Four strictly correlated electrons in a row of two model atoms

On a continuous line, the density ρ is a sum of normalized peaks, with weights 0.9 for exp(−2|x|) and 3.1 for exp(−|x − 6|). Pairs at distance d repel with w = 1/d − 1/√(d² + 16). V is the least mean repulsion of any plan, a joint distribution of the four positions with density ρ.

Bounds on the repulsion are rounded outwards (lower ones down, upper ones up), but the terms of a sum to the nearest. Gaps come from the printed numbers.

Let N(x) be the mean number to the left of x. For falling, convex w, Seidl's plan is optimal (Colombo, De Pascale and Di Marino): draw t uniformly from (0, 1), and put the electrons where N(x) = t, t + 1, t + 2 and t + 3. It keeps the count in every interval as steady as whole numbers allow. Here the electrons' territories meet at x = 3.27, 5.66 and 6.44.

To bound its energy, cut t into K equal slices. Since w is convex, a pair's mean repulsion in a slice is at least w at its mean distance (Jensen), and at most the chord of w there, drawn across all distances that the positions' ranges allow (w at the least, if they are unbounded). For K = 5, with the chords from unrounded positions:
t | ranges of the positions | mean positions | repulsion ≥ | ≤
0 to 0.2 | −∞ to −0.41, 3.27 to 4.36, 5.66 to 5.82, 6.44 to 6.66 | −0.918, 3.909, 5.743, 6.546 | 0.048 + 0.021 + 0.016 + 0.318 + 0.170 + 1.000 ≥ 1.57 | 1.79
0.2 to 0.4 | −0.41 to −0.06, 4.36 to 4.87, 5.82 to 5.97, 6.66 to 6.95 | −0.218, 4.635, 5.897, 6.798 | 0.047 + 0.027 + 0.019 + 0.554 + 0.242 + 0.866 ≥ 1.75 | 1.90
0.4 to 0.6 | −0.06 to 0.20, 4.87 to 5.21, 5.97 to 6.10, 6.95 to 7.35 | 0.06, 5.05, 6.03, 7.14 | 0.044 + 0.028 + 0.018 + 0.778 + 0.257 + 0.660 ≥ 1.78 | 1.92
0.6 to 0.8 | 0.20 to 0.71, 5.21 to 5.46, 6.10 to 6.26, 7.35 to 8.05 | 0.41, 5.34, 6.18, 7.66 | 0.045 + 0.031 + 0.017 + 0.946 + 0.215 + 0.441 ≥ 1.69 | 1.85
0.8 to 1 | 0.71 to 3.27, 5.46 to 5.66, 6.26 to 6.44, 8.05 to ∞ | 1.794, 5.560, 6.344, 9.048 | 0.084 + 0.055 + 0.017 + 1.030 + 0.098 + 0.163 ≥ 1.44 | 1.96

Averaging over the slices, with the last upper bound standing for V in gap/V:
K | V ≥ | V ≤ | gap/V | time
1 | 1.39 | no bound | – | 0.01 s
2 | 1.57 | 3.14 | 94% | 0.01 s
5 | 1.646 | 1.884 | 14% | 0.03 s
20 | 1.6694 | 1.6865 | 1.0% | 0.08 s
100 | 1.67130 | 1.67229 | 0.059% | 0.4 s
500 | 1.671419 | 1.671492 | 0.0044% | 2 s

The dual certificate is the Kantorovich potential u, whose slope at x is the leftward force from the other electrons when one is at x. With u(−∞) = 0, uncertified and from unrounded positions:
x | ρ | N(x) | the others | u′ | u
−1 | 0.12 | 0.062 | 3.7, 5.7, 6.5 | 0.04 | 0.10
0 | 0.90 | 0.454 | 5.0, 6.0, 7.0 | 0.04 | 0.14
1 | 0.13 | 0.850 | 5.5, 6.3, 8.3 | 0.05 | 0.18
2 | 0.045 | 0.920 | 5.6, 6.4, 9.0 | 0.09 | 0.25
3 | 0.079 | 0.976 | 5.6, 6.4, 10.2 | 0.19 | 0.39
4 | 0.21 | 1.110 | −0.7, 5.8, 6.6 | 0.41 | 0.66
5 | 0.57 | 1.470 | 0.0, 6.0, 7.1 | 1.15 | 1.37
6 | 1.5 | 2.450 | 0.0, 5.0, 7.0 | −0.01 | 2.64
7 | 0.57 | 3.430 | 0.0, 4.9, 6.0 | −1.18 | 1.34
8 | 0.21 | 3.790 | 0.7, 5.4, 6.2 | −0.44 | 0.60
9 | 0.077 | 3.923 | 2.1, 5.6, 6.4 | −0.19 | 0.31
10 | 0.028 | 3.972 | 2.9, 5.6, 6.4 | −0.09 | 0.17
11 | 0.010 | 3.990 | 3.2, 5.6, 6.4 | −0.05 | 0.11

Moving the peaks, with their shapes fixed (K = 200):
centres | V ≥ | V ≤
0, 3 | 2.03827 | 2.03879
0, 4.5 | 1.76698 | 1.76738
0, 9 | 1.61325 | 1.61354
0, 12 | 1.59760 | 1.59792